LiB⁷⁺ at a bond length of 1.5, 4fδ state: a lower bound for an excited state, by cutting at its nodes

An electron moves around two fixed nuclei on the z axis: A, of charge 5, at z = −0.75, and B, of charge 3, at z = 0.75. The boron nucleus is A, not B. The electron's distances are a from A and b from B. In atomic units, without the constant Coulomb energy between A and B,
  H = −∇²/2 + V, with V = −5/a − 3/b.
Use the prolate spheroidal coordinates λ = 2(a + b)/3 and μ = 2(a − b)/3, and let p = λ² − μ², so that λ ≥ 1, −1 ≤ μ ≤ 1 and V = 8μ/(3p) − 32λ/(3p). The eigenfunctions with angular momentum 2 about the axis can be taken to be (x + iy)² times a function of λ times a function of μ. E is the energy of the one with no nodes in λ and one node in μ, named here by its united-atom limit. Numerically, E ≈ −1.96721 (computed). The task is to prove E ≥ −1.968 without a basis set.

With the factor (x + iy)² taken out, 1.125p(H + 1.968) acts as the sum of
  L = −(λ² − 1)∂²/∂λ² − 6λ∂/∂λ + 2.214λ² − 12λ and
  M = −(1 − μ²)∂²/∂μ² + 6μ∂/∂μ + 3μ − 2.214μ².
Let F be L's eigenvalue with no nodes, and G be M's with one node. If −1.968 is replaced by a higher energy, F + G falls, because p > 0, and it vanishes at E. So the claim is that F + G ≥ 0. Numerically F ≈ −5.26581 and G ≈ 5.27231, so the two lower bounds can afford to lose 0.00650 between them.

To bound an eigenvalue with n nodes, cut the range at any n points. Vanishing there is n conditions, so by the min–max principle the eigenvalue is at least the lowest of the pieces' own lowest eigenvalues, for functions that vanish at the cuts. Nothing is lost if the cuts are at the true nodes. By Barta's inequality, a piece's lowest eigenvalue is at least the infimum of w = Lφ/φ, or Mφ/φ, for any smooth φ that is positive inside it. Take φ to be exp(−S) times a factor that vanishes at the cuts, with separate coefficients in S on each piece. Each round works on one variable, and first tries moving its cuts, if any are free to move. If there are none, or that wins back too little of the loss, it adds a term instead. The terms to try are drawn at random from a short list, with some constants sized from the computed mean of λ. They are judged by the total over the pieces, since moving the cuts can share out a gain. Optimized values are only computed. The losses come from the printed numbers, as does the final percentage, which is rounded up.

λ needs no cut.
On λ ≥ 1, with φ = exp(−αλ),
  w = −α²(λ² − 1) + (6α − 12)λ + 2.214λ².
The best choice is α ≈ 1.16, for which inf w ≈ −5.97.

First cut μ at the node of the united atom's spherical harmonic, μ = 0.
On −1 ≤ μ ≤ 0, with φ = −μ exp(−αμ),
  w = 2α(1 − μ²)/μ + 6 − α²(1 − μ²) + (3 − 6α)μ − 2.214μ².
The best choice is α ≈ 0.000, for which inf w ≈ 0.8.
On 0 ≤ μ ≤ 1, with φ = μ exp(−αμ),
  w = 2α(1 − μ²)/μ + 6 − α²(1 − μ²) + (3 − 6α)μ − 2.214μ².
The best choice is α ≈ 0.021, for which inf w ≈ 6.7.

Round 1. The bounds lose 0.70 on F and 4.5 on G, so work on G. The lowest piece is −1 ≤ μ ≤ 0. A piece's level rises as it shrinks, so adjust the cut numerically, towards equal bounds. Rounded, the new cut is at μ = −0.12, and inf w on the pieces is 3.80 and 3.95.

Round 2. The bounds lose 0.70 on F and 1.5 on G, so work on G. An attempt to move the cut gains little. The piece whose bound is furthest below its own computed level is −0.12 ≤ μ ≤ 1, where the best S is about 0.366μ, for which w is 6.0, 5.9, 5.7, 5.0 and 4.3 at μ = −0.1, 0.2, 0.4, 0.7 and 0.9. Try another term in S:
  term | inf w on each piece
  1/(2 + μ) | 4.95, 5.34
  μ³ | 4.95, 5.25
  μ⁴ | 4.86, 5.14
Keep 1/(2 + μ), which has the highest total, so that S = αμ + β/(2 + μ).

Round 3. The bounds lose 0.70 on F and 0.32 on G, so work on F. The best S is about 1.16λ, for which w is −3.15, −5.26, −5.41, 15.73 and 147.60 at λ = 1.1, 2, 3.7, 7.9 and 16.2. Try another term in S:
  term | inf w
  ln(3 + λ) | −5.573
  ln(λ) | −5.379
  λ² | not tried, as it would send w to −∞ for large λ
Keep ln(λ), so that S = αλ + β ln(λ).

Round 4. The bounds lose 0.11 on F and 0.32 on G, so work on G. The lowest piece is −1 ≤ μ ≤ −0.12. A piece's level rises as it shrinks, so adjust the cut numerically, towards equal bounds. Rounded, the new cut is at μ = −0.134, and inf w on the pieces is 5.180 and 5.190.

Round 5. The bounds lose 0.11 on F and 0.092 on G, so work on F. The best S is about 1.405λ − 0.67 ln(λ), for which w is −5.28, −5.24, −5.31, −0.42 and 33.70 at λ = 1.1, 2, 3.7, 7.9 and 16.2. Try another term in S:
  term | inf w
  λ² | not tried, as it would send w to −∞ for large λ
  ln(1 + λ) | −5.2835
  1/(1 + λ) | −5.3774
Keep ln(1 + λ), so that S = αλ + β ln(λ) + γ ln(1 + λ).

Round 6. The bounds lose 0.018 on F and 0.092 on G, so work on G. An attempt to move the cut gains little. The piece whose bound is furthest below its own computed level is −0.134 ≤ μ ≤ 1, where the best S is about −0.1033μ − 2.26/(2 + μ), for which w is 11.863, 5.224, 5.211, 5.297 and 5.256 at μ = −0.1, 0.2, 0.4, 0.7 and 0.9. Try another term in S:
  term | inf w on each piece
  ln(2 + μ) | 5.2484, 5.2675
  1/(2 − μ) | 5.2597, 5.2676
  μ⁶ | 5.2365, 5.2509
  μ³ | 5.1820, 5.2740
  μ² | 5.2613, 5.2783
Keep μ², which has the highest total, so that S = αμ + β/(2 + μ) + γμ².

Round 7. The bounds lose 0.018 on F and 0.011 on G, so work on F. The best S is about 1.4879λ − 0.39 ln(λ) − 0.695 ln(1 + λ), for which w is −5.260, −5.264, −5.264, −4.875 and −3.708 at λ = 1.1, 2, 3.7, 7.9 and 16.2. Try another term in S:
  term | inf w
  1/λ | −5.26620
  λ³ | not tried, as it would send w to −∞ for large λ
  ln(3 + λ) | −5.26676
Keep 1/λ, so that S = αλ + β ln(λ) + γ ln(1 + λ) + δ/λ.

Round 8. The bounds lose 0.00039 on F and 0.011 on G, so work on G. The lowest piece is −1 ≤ μ ≤ −0.134. A piece's level rises as it shrinks, so adjust the cut numerically, towards equal bounds. Rounded, the new cut is at μ = −0.13465, and inf w on the pieces is 5.27122 and 5.27118.

The bounds are now about −5.26620 and 5.27118, whose sum is safely positive. So it is enough to prove F ≥ −5.269 and G ≥ 5.269. On each piece, try subsets of the terms, and keep the fewest that leave room for rounding. Round their coefficients one at a time, optimizing the rest again. With these rounded coefficients, each piece's inequality is one for a polynomial on an interval, and is proved by Bernstein subdivision:
  λ ≥ 1: φ = exp(−S) with S = 1.4879λ − 0.738 ln(λ) − 0.3 ln(1 + λ) − 0.16/λ gives w ≥ −5.269
  −1 ≤ μ ≤ −0.13465: φ = (−0.13465 − μ) exp(−S) with S = 0.3879μ + 0.026/(2 + μ) − 0.115μ² gives w ≥ 5.269
  −0.13465 ≤ μ ≤ 1: φ = (0.13465 + μ) exp(−S) with S = 0.411μ + 0.12/(2 + μ) − 0.132μ² gives w ≥ 5.269
Hence F + G ≥ 0, and E ≥ −1.968, which is within 0.041% of the computed E.